A wire with seven sharp bends

A hard-walled strip of width 1 has mitred corners. Its centre line comes from infinity, turns 120° left at A, runs 2.5, turns 75° right at B, runs 1.5, turns 60° left at C, runs 1, turns 60° left at D, runs 3.5, turns 120° right at E, runs 1.5, turns 60° right at F, runs 1, turns 90° left at G, and goes on for ever. Bound the eigenvalues λₙ of −∇² below the continuum's edge π².

Bounds are rounded outwards (lower ones down, upper ones up). Gaps and binding energies come from the printed numbers.

A 60° sector of radius 2 fits into the outer corner at A, out to the inner corner. The first zero of J₃ is below 6.381, so λ₁ ≤ (6.381/2)² ≤ 10.18, too high to show binding.

Let the two leads start 1/4 beyond the first and last inner corners. Cut each lead off. A hard wall at the cut raises the levels. A Robin wall with the coefficient κ = √(t − ε), where t is that lead's threshold, can only lower any level that lies below the energy ε. With ε at the edge, finite elements (Lehmann–Goerisch from below, Ritz from above) bracket the count:

lead kept, in widths | Robin levels ≥ | hard levels ≤ | count | time
0 | 7.487, 7.760, 8.841, 9.334, 10.16 | 7.829, 8.519, 9.374, 10.16 | 3 to 4 | 0.6 s
1/2 | 7.791, 7.792, 9.064, 9.338, 10.15 | 7.810, 8.039, 9.345, 9.596, 10.20 | 4 | 0.5 s
3/2 | 7.799, 7.895, 9.203, 9.344, 10.14 | 7.803, 7.918, 9.290, 9.359, 10.18 | 4 | 0.5 s

Putting ε at each level gives the lower bounds below, and trial tails that decay at the rate κ give the upper ones. Binding is the edge minus the upper bound.

n | κ | lower | upper | binding/edge | gap/binding
1 | 1.437 | 7.80085 | 7.80158 | 21.0% | 0.035%
2 | 1.399 | 7.9017 | 7.9084 | 19.9% | 0.34%
3 | 0.7902 | 9.2432 | 9.2448 | 6.33% | 0.26%
4 | 0.7215 | 9.34817 | 9.34875 | 5.28% | 0.11%

So exactly four levels lie below the edge. By the same method, a lone bend has its lowest level in [9.7195, 9.7199] at 60°, [9.5159, 9.5166] at 75°, [9.1690, 9.1702] at 90° and [7.9131, 7.9186] at 120°. So by the upper bounds λ₁ binds 1.06 times as strongly as the sharpest bend alone. The table gives the trial probabilities (uncertified).

n | AB | BC | CD | DE | EF | FG | both ends
1 | <0.1% | <0.1% | <0.1% | 43.8% | 47.5% | 6.6% | 2.1%
2 | 50.3% | 0.5% | <0.1% | <0.1% | <0.1% | <0.1% | 49.2%
3 | 0.8% | 2.5% | 2.2% | 10.7% | 5.1% | 31.5% | 47.2%
4 | 14.4% | 38.7% | 24.2% | 13.7% | 0.7% | 2.4% | 5.9%